Bosons with density-assisted hopping on the face-centred cubic lattice at filling 1/2

Each site of the infinite face-centred cubic lattice holds any number of bosons, n = b†b. A site has 12 neighbours.
H = −Σ_⟨ij⟩ K_ij + Σ u_i, with K_ij = b_i†b_j + (1/3)b_i†(n_i + n_j)b_j + h.c. and u = 20n(n − 1).
Bound e, the lowest energy per site at mean density ⟨n⟩ = 1/2.

Bounds and percentage ranges are rounded outwards (lower ends down, upper ends up). Gaps and other percentages come from the printed numbers.

Anderson's bound writes H as a sum of overlapping cluster Hamiltonians h, each at least its lowest level. A chemical potential handles the density: replacing u by v = u + 6n shifts e by 3. Each h conserves N = Σ n, so small N can be diagonalized (levels at or near the minimum are rounded down, to certified floors). For the tail of large N, h is bounded by a sum of one-site floors, since K_ij ≤ κ_i + κ_j with κ = (2/3)n + (2/3)n².
A bond has h = −K₁₂ + (1/12)(v₁ + v₂). On |1, 1⟩, |2, 0⟩ (symmetrized) it is [1, −8/3; −8/3, 13/3]. For N = 0…3 the lowest levels are 0, −0.5001, −0.478, 0.726. For whole n the floor is n² − (11/6)n ≥ 2n − 11/3 on each end, so h ≥ 2N − 22/3, which is at least 0.6666 from N = 4 on. So e ≥ −3 + 6 × (−0.5001) ≥ −6.001.

For the star of bonds around a site, let h be 0.51u + 3.53n at the centre, plus the mean of 0.49u + 3.45n − 6K over its 12 neighbours. For N = 0…10 the lowest levels are 0, −0.464, −0.814, −1.079, −1.271, −1.398, −1.4615, −1.4616, −1.397, −1.262, −1.053, and none is below −0.762 from there to N = 25. For whole n the floor is 6.2n² − 10.67n ≥ n − 5.47 on the centre and (29/60)n² − 0.8625n ≥ n − 43/24 on each of 12 tips, so h ≥ N − 26.97, which is at least −0.97 from N = 26 on. The stars add up to H with u replaced by u + 6.98n, so e ≥ −3.49 − 1.4616 ≥ −4.952.

Trial states bound e from above. The best Gutzwiller product of one-site states that was found has probabilities P(0), P(1), … ≈ 0.536, 0.429, 0.034, 0.001, <0.001, … with |⟨b⟩| = 0.66. From its unrounded amplitudes, on-site energy 1.4944 and hopping −6.2616 give e ≤ −4.767. Products of clusters of 2 sites, holding 1/12 of the bonds, give −4.769. Those of 3 sites, holding 1/6 of the bonds, give −4.771. Those of 4 sites, holding 1/4 of the bonds, give −4.774.

In the table, a cluster's bonds first have equal weights within a class, each with its share of its ends. Then each u, n and bond gets its own weight. The chemical potential is optimized for every entry. Sectors up to the listed N are certified one by one, on symmetric states, which hold the lowest level by Perron–Frobenius. A 4-clique is four mutually bonded sites, and also counts as two triangles on one bond. Gaps from the reweighted bounds to −4.774 are relative to T = 6.25, the size of the hopping energy in the cluster product.
clusters | sites | N ≤ | states in the largest sector | e ≥ (equal) | e ≥ (reweighted) | gap | seconds
bonds | 2 | 24 | 13 | −6.001 | −6.001 | 20% | 0.09
triangles | 3 | 7 | 8 | −5.412 | −5.412 | 10% | 0.06
4-cliques | 4 | 8 | 15 | −5.387 | −5.387 | 9.8% | 0.07
two triangles on one bond | 4, 4, 4 | 8 | 55 | −5.390 | −5.387 | 9.8% | 0.4
stars | 13 | 30 | 24064 | −4.953 | −4.952 | 2.8% | 30

For the stars, leaving the weights of n or of u unoptimized gives −4.952 or −4.952. With all weights free, also making equivalent sites agree on every P(n) up to n = 4 adds nothing visible. At the reweighted optimum (−4.952) the 13-site cluster has N = 6 and 7 with weights 0.50 and 0.50, and P(n) ≈ 0.532, 0.437, 0.030, 0.001, <0.001, … on a site of degree 12, against 0.536, 0.429, 0.034, 0.001, <0.001, … in the cluster product. Thus −4.952 ≤ e ≤ −4.774, and the Gutzwiller bound is too high by 0.11% to 3.0% of T.

With the hopping scaled by s, using reweighted 4-cliques:
s | e ≥ | Gutzwiller e ≤ | its largest |⟨b⟩|
1/4 | −1.120 | −0.858 | 0.55
1/2 | −2.430 | −1.951 | 0.60
3/4 | −3.866 | −3.271 | 0.64
5/4 | −6.965 | −6.387 | 0.68
As e is concave in s, the true hopping energy at s = 1 is at least (−6.965 + 4.774)/0.25 = −8.764 and at most (−4.774 + 1.12)/0.75 = −4.872.